The magnetization curve of the spin-(1, 2) XXZ sawtooth chain

Each cell n ∈ ℤ has spins aₙ and bₙ of lengths 1 and 2 (ħ = 1), and

H = H₀ − h Sᶻ_total, with H₀ = Σₙ [aˣₙbˣₙ + aʸₙbʸₙ + bˣₙaˣₙ₊₁ + bʸₙaʸₙ₊₁ + 0.5 (aᶻₙbᶻₙ + bᶻₙaᶻₙ₊₁) + 2 (aˣₙaˣₙ₊₁ + aʸₙaʸₙ₊₁) + aᶻₙaᶻₙ₊₁].

Bound M, the ground state's Sᶻ per cell, for h ≥ 0.

Bounds on energies, M and h are rounded outwards (lower ones down, upper ones up). Widths come from the printed bounds.

Let e(h) be the ground-state energy per cell. At h = 6, the translates of

K = aˣ₁bˣ₁ + aʸ₁bʸ₁ + bˣ₁aˣ₂ + bʸ₁aʸ₂ + 0.5 aᶻ₁bᶻ₁ + 0.5 bᶻ₁aᶻ₂ + 2 (aˣ₁aˣ₂ + aʸ₁aʸ₂) + aᶻ₁aᶻ₂ − 3 aᶻ₁ − 3 aᶻ₂ − 6 bᶻ₁

add up to H. The lowest sectors of K begin at −12.400 for total Sᶻ = 1 (8 states), −15.378 for 2 (6), −16 for 3 (3) and −15 for 4 (1). So e(6) ≥ −16.

Below, L ≤ e comes in the same way from clusters of up to five spins, with the best added operator that cancels between translates. These are separate certificates, which are not printed, and L(6) = −15.669 improves on the bound from K. A matrix-product state with ⟨H₀⟩ ≤ ε and magnetization m (both rounded safely) gives e ≤ U = ε − hm, rounded up. Reversing all spins shows that M ≥ 0 for h > 0. A ground state at h is a trial state at h′, so (h′ − h)M ≤ U(h) − L(h′), and the best h′ on each side gives the last column. A cluster certificate proves M = 3 for h > 8.001.

h | ε | m | U | L | proved M
0 | −3.4881 | 0 | −3.4881 | −3.62 | within ±1.37
0.75 | −3.1244 | 1.6396 | −4.3541 | −4.515 | 0.97 to 1.95
1.5 | −2.9173 | 1.8279 | −5.6591 | −5.838 | 1.52 to 2.09
2.25 | −2.6571 | 1.9676 | −7.0842 | −7.276 | 1.71 to 2.20
3 | −2.3707 | 2.0762 | −8.5993 | −8.78 | 1.84 to 2.34
3.75 | −1.9809 | 2.1917 | −10.1997 | −10.383 | 1.94 to 2.44
4.5 | −1.4971 | 2.309 | −11.8876 | −12.102 | 2.07 to 2.53
5.25 | −0.9025 | 2.4309 | −13.6647 | −13.852 | 2.18 to 2.67
6 | −0.1955 | 2.5565 | −15.5345 | −15.669 | 2.28 to 2.76
6.75 | 0.6057 | 2.6822 | −17.4991 | −17.667 | 2.44 to 2.84
7.5 | 1.5593 | 2.8158 | −19.5592 | −19.667 | 2.59 to 2.93
8.25 | 3 | 3 | −21.75 | −21.75 | 3

The trial magnetization rises at every step of this grid until it saturates.

At h = 3.75, the rows 2.25 and 6 give (−7.276 + 10.1997)/1.5 ≤ M ≤ (−10.1997 + 15.669)/2.25. That interval depends on the cluster (a run of sites in the order a₁, b₁, a₂, …) as follows.

best of up to three clusters of each length, by the sum of both L | L(2.25) | L(6) | M(3.75) | width, as a part of saturation | time
a₁b₁a₂ | −7.881 | −16 | 1.54 to 2.58 | 35% | 0.1 s
a₁…b₂ | −7.877 | −16.00001 | 1.54 to 2.58 | 35% | 0.4 s
first table (up to 5 spins) | −7.276 | −15.669 | 1.94 to 2.44 | 17% | 1 s

The rounded table can't prove an exactly flat plateau, but it limits how wide one can be. A state of magnetization M has ⟨H₀⟩ ≥ L + hM for every row of the first table. To be a ground state it must lie at or below every trial energy, which is possible only between the fields listed here for chosen values of M.

M | ⟨H₀⟩ ≥ | lowest h | highest h
0 | −3.62 | 0 | (−3.1244 + 3.62)/1.6396 ≤ 0.31
1 | −3.62 | 0 | (−3.1244 + 3.62)/(1.6396 − 1) ≤ 0.78
2 | −2.776 | (−2.776 + 3.1244)/(2 − 1.6396) ≥ 0.96 | (−1.4971 + 2.776)/(2.309 − 2) ≤ 4.14